A massless particle in a cored logarithmic potential: local-energy bounds for a nonlocal operator

In the continuum in three dimensions (ħ = c = 1), H = |p| + V(r), where |p| = √(−∇²) and V = 50 ln(1 + r²). Bound the lowest level E for ℓ = 0, ℓ = 1 and ℓ = 3. Gaps are relative to the kinetic energy.

Bounds are rounded outwards (lower ones down, upper ones up). Gaps come from the printed numbers.

Dividing out r^ℓ turns each sector into the radial problem in D = 3 + 2ℓ dimensions. The kernel of |p| is negative off the diagonal, so Barta's inequality survives: E ≥ inf L, with L = V + (|p|ψ)/ψ, for any positive ψ. Take ψ = z^h Q(z), with z = a²/(a² + r²), h = (D + 1)/2 and a polynomial Q. Since z^h is the Poisson kernel, |p| acts on it by a derivative in a, and further derivatives give |p|z^(h+j) = z^h Tⱼ(z)/a, with T₀ = 2hz − 1 and Tⱼ₊₁ = Tⱼ + [Tⱼ/2 − (1 − z)(hTⱼ + zTⱼ′)]/(h + j). For each number of terms, a is chosen anew and linear programs choose Q, which is rounded to integers, and interval arithmetic proves each infimum. The tables show L at a few radii, the Ritz upper bound from the same functions, and the gap between the two bounds.

For ℓ = 0, D = 3, and the recursion starts with T₀ = −1 + 4z, T₁ = −1/4 − 2z + 6z², T₂ = −1/8 − z/2 − 3z² + 8z³ and T₃ = −5/64 − z/4 − 3z²/4 − 4z³ + 10z⁴.
- a = 0.3 and Q = 1 give L = V + (−10 + 40z)/3 ≥ 7.54, tightest at r ≈ 0.27. This ψ has ⟨|p|⟩ = 5 and ⟨V⟩ ≈ 3.9788.
- a = 0.4 and Q = 1 + 8z give L = V + (−15 − 60z + 240z²)/(2Q) ≥ 7.9, tightest at r ≈ 0.26.
- a = 0.6 and Q = 25 − 100z + 117z² give L = V + (−195 + 3220z − 12680z² + 12480z³)/(8Q) ≥ 8.382, tightest at r ≈ 0.17.
- a = 0.5 and Q = 17 − 111z + 251z² − 100z³ give L = V + (−205 + 3032z − 21504z² + 38528z³ − 16000z⁴)/(8Q) ≥ 8.445, tightest at r ≈ 0 and 0.27.
- a = 0.5 and Q = 1 + 598z − 4375z² + 14091z³ − 12400z⁴ + 3589z⁵ give L ≥ 8.4653, tightest at r ≈ 0.15 and 0.33.
terms | L(0.04) | L(0.12) | L(0.25) | L(0.5) | L(1.2) | lower | upper | gap | lower bound's time
1 | 9.85 | 8.88 | 7.57 | 11.35 | 42.05 | 7.54 | 8.979 | 26% | 7 ms
2 | 9.10 | 8.63 | 7.92 | 10.93 | 39.43 | 7.9 | 8.507 | 11% | 0.2 s
3 | 8.405 | 8.388 | 8.403 | 8.451 | 45.14 | 8.382 | 8.5195 | 2.5% | 0.2 s
4 | 8.448 | 8.461 | 8.447 | 8.508 | 42.21 | 8.445 | 8.4720 | 0.49% | 0.3 s
6 | 8.4750 | 8.4662 | 8.4673 | 8.4832 | 28.02 | 8.4653 | 8.46883 | 0.064% | 0.5 s
With up to eight terms Ritz reaches 8.46880, which leaves a gap of 0.063% of the kinetic energy, itself about 5.55.

For ℓ = 1, D = 5, and the recursion starts with T₀ = −1 + 6z, T₁ = −1/6 − 2z + 8z², T₂ = −1/16 − 3z/8 − 3z² + 10z³ and T₃ = −1/32 − 3z/20 − 3z²/5 − 4z³ + 12z⁴.
- a = 0.4 and Q = 1 give L = V + (−5 + 30z)/2 ≥ 11.31, tightest at r ≈ 0.26. This ψ has ⟨|p|⟩ = 25/4 and ⟨V⟩ ≈ 6.9734.
- a = 0.3 and Q = 8 − 5z give L = V + (−215 + 1740z − 1200z²)/(9Q) ≥ 11.47, tightest at r ≈ 0.31.
- a = 0.6 and Q = 9 − 40z + 50z² give L = V + (−655 + 13830z − 56400z² + 60000z³)/(72Q) ≥ 12.066, tightest at r ≈ 0.26.
- a = 0.5 and Q = 13 − 100z + 251z² − 117z³ give L = V + (−4015 + 96684z − 711744z² + 1429440z³ − 673920z⁴)/(240Q) ≥ 12.081, tightest at r ≈ 0.34.
- a = 0.5 and Q = 23 − 29z − 762z² + 3587z³ − 3769z⁴ + 1248z⁵ give L ≥ 12.1298, tightest at r ≈ 0.19, 0.36 and 0.63.
terms | L(0.05) | L(0.15) | L(0.3) | L(0.6) | L(1.5) | lower | upper | gap | lower bound's time
1 | 12.39 | 11.76 | 11.41 | 17.49 | 57.43 | 11.31 | 13.224 | 24% | 6 ms
2 | 12.24 | 12.47 | 11.48 | 16.72 | 56.80 | 11.47 | 12.452 | 12% | 0.1 s
3 | 12.246 | 12.143 | 12.076 | 12.226 | 59.99 | 12.066 | 12.1795 | 1.4% | 0.2 s
4 | 12.115 | 12.177 | 12.091 | 12.276 | 58.85 | 12.081 | 12.1402 | 0.75% | 0.2 s
6 | 12.2016 | 12.1353 | 12.1330 | 12.1398 | 56.69 | 12.1298 | 12.13691 | 0.090% | 0.4 s
With up to eight terms Ritz reaches 12.13688, which leaves a gap of 0.089% of the kinetic energy, itself about 7.93.

For ℓ = 3, D = 9, and the recursion starts with T₀ = −1 + 10z, T₁ = −1/10 − 2z + 12z², T₂ = −1/40 − z/4 − 3z² + 14z³ and T₃ = −1/112 − z/14 − 3z²/7 − 4z³ + 16z⁴.
- a = 0.4 and Q = 1 give L = V + (−5 + 50z)/2 ≥ 17.38, tightest at r ≈ 0.38. This ψ has ⟨|p|⟩ = 45/4 and ⟨V⟩ ≈ 7.18704.
- a = 0.5 and Q = 1 + 1128z give L = V + (−1138 − 22460z + 135360z²)/(5Q) ≥ 17.58, tightest at r ≈ 0.35.
- a = 0.6 and Q = 4 − 22z + 33z² give L = V + (−35 + 1010z − 4840z² + 6160z³)/(8Q) ≥ 17.99, tightest at r ≈ 0.37.
- a = 0.6 and Q = 7 − 36z + 57z² − 19z³ give L = V + (−2607 + 72300z − 333120z² + 489440z³ − 170240z⁴)/(336Q) ≥ 18.061, tightest at r ≈ 0.34.
terms | L(0.08) | L(0.2) | L(0.4) | L(0.8) | L(2) | lower | upper | gap | lower bound's time
1 | 21.86 | 19.46 | 17.42 | 27.23 | 78.93 | 17.38 | 18.438 | 9.0% | 9 ms
2 | 19.51 | 18.42 | 17.73 | 26.77 | 74.56 | 17.58 | 18.175 | 5.0% | 0.2 s
3 | 18.99 | 18.48 | 18.01 | 20.79 | 81.45 | 17.99 | 18.143 | 1.3% | 0.3 s
4 | 18.393 | 18.196 | 18.089 | 25.97 | 81.39 | 18.061 | 18.1377 | 0.65% | 0.3 s
With up to eight terms Ritz reaches 18.1308, which leaves a gap of 0.59% of the kinetic energy, itself about 11.8.

The step from ℓ = 0 to ℓ = 1 is between 3.661 and 3.672.